Barta's bound for the Heisenberg model on a 16-site fragment of the simple cubic lattice

For 16 spins 1/2, H = Σ Sᵢ·Sⱼ over 25 bonds: 1–2, 1–3, 1–8, 2–4, 2–9, 3–4, 3–10, 4–5, 4–6, 4–11, 5–7, 5–12, 6–7, 6–13, 7–14, 8–9, 8–10, 8–15, 9–11, 10–11, 11–12, 11–13, 12–14, 13–14, 14–16. Bound the lowest energy E with total Sᶻ = 1, and the step from E to the lowest energy with Sᶻ = 2.

Bounds are rounded outwards (lower ones down, upper ones up) unless marked “about”. Errors and the step's range come from the printed bounds.

Rotating the sublattice {2,3,5,6,8,11,14} by π about z (Marshall) makes every exchange element −1/2, so E ≥ min Hψ/ψ for any ψ > 0 on the 11,440 configurations with 7 spins down. By Lieb–Mattis the ground state has spin (9 − 7)/2 = 1, so E is its energy. If a counts antiparallel bonds, ψ = 1 has Hψ/ψ = 6.25 − a. As a is at most 25 and averages 25×2×7×9/(16×15) = 105/8, −18.75 ≤ E ≤ −6.875.

Take ψ = tᵃ with t = 1.26. Exchanging an antiparallel bond's spins adds −½t^(the change in a) to the diagonal energy. The worst configuration at each a:
a | configurations | down spins of the worst | Hψ/ψ
25 | 1 | {2,3,5,6,8,11,14} | −6.25 − ½(2t⁻³ + 8t⁻⁴ + 6t⁻⁵ + 8t⁻⁶ + t⁻⁸) ≥ −10.360
23 | 1 | {1,4,7,9,10,12,13} | −5.25 − ½(6t⁻³ + 8t⁻⁴ + 8t⁻⁶ + t⁻⁸) ≥ −9.416
22 | 2 | {2,3,5,6,11,14,15} | −4.75 − ½(t³ + 4t⁻² + t⁻³ + 6t⁻⁴ + 3t⁻⁵ + 6t⁻⁶ + t⁻⁸) ≥ −9.751
21 | 28 | {3,5,6,8,9,11,14} | −4.25 − ½(t⁴ + 2t⁻¹ + t⁻² + 2t⁻³ + 12t⁻⁴ + 3t⁻⁵) ≥ −9.972
20 | 50 | {2,3,7,8,11,12,13} | −3.75 − ½(3 + 2t⁻¹ + 6t⁻² + 2t⁻³ + 4t⁻⁴ + 3t⁻⁵) ≥ −9.700
19 | 70 | {1,4,5,6,8,11,14} | −3.25 − ½(2t² + 2 + 3t⁻¹ + 6t⁻² + t⁻³ + 2t⁻⁴ + 3t⁻⁵) ≥ −10.037
18 | 190 | {1,4,7,9,11,14,15} | −2.75 − ½(t² + 4 + 5t⁻¹ + 5t⁻² + t⁻³ + 2t⁻⁴) ≥ −9.750
17 | 416 | {2…6,8,14} | −2.25 − ½(t⁸ + 4 + 4t⁻² + 6t⁻³ + 2t⁻⁵) ≥ −10.501
16 | 860 | {3,4,7,9,11,14,15} | −1.75 − ½(t² + 2t + 10 + 3t⁻¹) ≥ −9.995
15 | 1464 | {1,5,6,8,9,12,14} | −1.25 − ½(t⁴ + t³ + 3t² + t + 3 + 2t⁻¹ + 2t⁻² + t⁻³ + t⁻⁴) ≥ −9.894
14 | 1784 | {2…6,14,15} | −0.75 − ½(t⁸ + t³ + 2t² + 4 + 2t⁻² + 3t⁻³ + t⁻⁵) ≥ −10.052
13 | 1926 | {2,5,7,8,9,10,14} | −0.25 − ½(2t⁴ + 4t² + 3t + 2 + 2t⁻¹) ≥ −9.630
12 | 1990 | {7…13} | 0.25 − ½(t⁸ + 2t⁴ + t³ + t + 2 + 2t⁻¹ + 2t⁻² + t⁻³) ≥ −9.751
11 | 1248 | {1,2,7,8,9,12,14} | 0.75 − ½(t⁶ + 2t⁴ + 2t³ + 2t² + 2t + 2) ≥ −9.620
10 | 906 | {5,7…12} | 1.25 − ½(5t⁴ + 2t³ + t² + 2t) ≥ −9.106
9 | 273 | {8…14} | 1.75 − ½(t⁸ + 4t⁴ + 2t³ + 2t) ≥ −9.728
8 | 200 | {8…13,15} | 2.25 − ½(t⁸ + t⁵ + 2t⁴ + 2t² + 2t) ≥ −7.883
7 | 7 | {1…7} | 2.75 − ½(t⁸ + 2t⁵ + 4t⁴) ≥ −8.644
6 | 22 | {5,6,7,12,13,14,15} | 3.25 − ½(4t⁴ + 2t³) ≥ −3.792
4 | 2 | {1,2,3,8,9,10,15} | 4.25 − ½(4t⁴) ≥ −0.791
So E ≥ −10.501. Raising t worsens the row a = 17, and lowering it a = 25. Numerically, those values of a hold 12% and 17% of the true state's weight.

For comparison, H is the sum of the stars of 3, 4 and 5 bonds around {2,3,5,6,8,11,14}, with the minima −(3 + 2)/4, −(4 + 2)/4 and −(5 + 2)/4, so E ≥ −4×1.25 − 2×1.5 − 1.75 = −9.75.

The eigenvector certifies −9.06093 ≤ E ≤ −9.06092. Barta's and Rayleigh's bounds, each optimized, with parameters counted after symmetry and errors relative to that upper end:
  tᵃ (1 parameter): −10.437 (15%) and −8.572 (5.4%)
  a factor per bond and site (14 parameters, 0.2 s): −9.690 (6.9%) and −8.818 (2.7%)
  + pairs at distance 2 (26 parameters, 0.2 s): −9.589 (5.8%) and −8.928 (1.5%)
  + all pairs (38 parameters, 0.8 s): −9.493 (4.8%) and −8.992 (0.76%)
Rayleigh's best t is about 1.347, and at its unrounded value Barta's bound is about −14.1.

With 6 spins down, such functions give [−8.743, −8.248]. So by them alone the step lies between −8.743 + 8.992 = 0.249 and −8.248 + 9.493 = 1.245. That sector's eigenvector certifies [−8.28736, −8.28735], and the two eigenvectors narrow the difference to [0.77356, 0.77358].